A renormalized lower bound for a spin-½ chain with YXY, XX, XZ and Z terms

Each site n ∈ ℤ has a spin ½, with Pauli matrices Xₙ, Yₙ, Zₙ, and

H = Σₙ [−YₙXₙ₊₁Yₙ₊₂ − 2 (XₙXₙ₊₁ + Zₙ) + 0.5 XₙZₙ₊₁].

Bound the ground-state energy per site, e, by consistent marginals that a matrix-product tensor compresses.

Bounds are rounded outwards (lower ones down, upper ones up). Gaps come from the printed numbers.

Take the matrix-product state with A(↑) = [[8, −1], [−1, 3]] and A(↓) = [[−4, −2], [−2, −3]]. On the entries 11, 12, 22 of a symmetric M, its transfer map M → ΣAMAᵀ is [[80, 0, 5], [0, 41, 3], [5, 6, 18]], with leading eigenvalue 80.40. Contracting with the fixed point [[0.925, 0.006], [0.006, 0.075]] (shown rounded) on both sides gives ⟨YₙXₙ₊₁Yₙ₊₂⟩ = 0.0572, ⟨XₙXₙ₊₁⟩ = 0.6745, ⟨XₙZₙ₊₁⟩ = −0.4040 and ⟨Zₙ⟩ = 0.5820, so e ≤ −2.7722. Bond dimension χ = 32 gives e ≤ −2.793190. The best product state found has −2.724800, which puts the correlation energy at about 0.068390. Gaps to −2.793190, in brackets below, are fractions of that.

Minimizing the energy over density matrices of a window whose left and right marginals agree gives e ≥ −2.924 on 3 sites (191%), −2.834 on 4 (60%), −2.7993 on 5 (8.9%), −2.7948 on 6 (2.4%) and −2.7944 on 7 (1.8%), the last in 2 s.

Beyond six sites, keep only ω = (1⊗W⊗1)ρ(1⊗W⊗1)ᵀ, of side 4χ², where W sends the inner spins to the product of their matrices: ↑↑ → [[65, −11], [−11, 10]], ↑↓ → [[−30, −13], [−2, −7]], ↓↑ → [[−30, −2], [−13, −7]], ↓↓ → [[20, 14], [14, 13]], and so on. If R and L multiply in one more spin's matrix on the right and on the left, the next length's ω′ ⪰ 0 has tr_right ω′ = (1⊗R)ω(1⊗R)ᵀ and tr_left ω′ = (L⊗1)ω(L⊗1)ᵀ. The true state meets all these conditions whatever the tensor, so each entry below is a lower bound on e. A column ends when it stalls, closes the gap or grows costly.

sites | side of ρ | the tensor above | a χ = 3 tensor with energy −2.79247 | a χ = 4 tensor with energy −2.793153
8 | 256 | −2.7947 (2.2%), 0.2 s | −2.79340 (0.31%), 1 s | −2.79339 (0.29%), 5 s
12 | 4096 | −2.7946 (2.1%), 0.3 s | −2.793236 (0.067%), 2 s | −2.793198 (0.012%), 20 s
16 | 65536 | −2.7946 (2.1%), 0.5 s | −2.793234 (0.064%), 4 s | −2.793197 (0.010%), 37 s
24 | 2²⁴ | not run | −2.793235 (0.066%), 6 s | −2.793197 (0.010%), 74 s

Compression leaves a gap of 0.000007 at best in this table, 173 times smaller than the 0.001210 of seven full sites. A random χ = 2 tensor gives −2.7947 (2.2%) on 12 sites. Altogether −2.793197 ≤ e ≤ −2.793190. The lower bound comes from the table's entry for 16 sites and χ = 4, and the upper from the state with χ = 32, by separate certificates that are not printed.

uncertified mean | optimum on 16 sites, χ = 4 | a trial state of large χ
YₙXₙ₊₁Yₙ₊₂ | 0.1063 | 0.1062
XₙXₙ₊₁ | 0.6577 | 0.6577
XₙZₙ₊₁ | −0.4211 | −0.4211
Zₙ | 0.5805 | 0.5805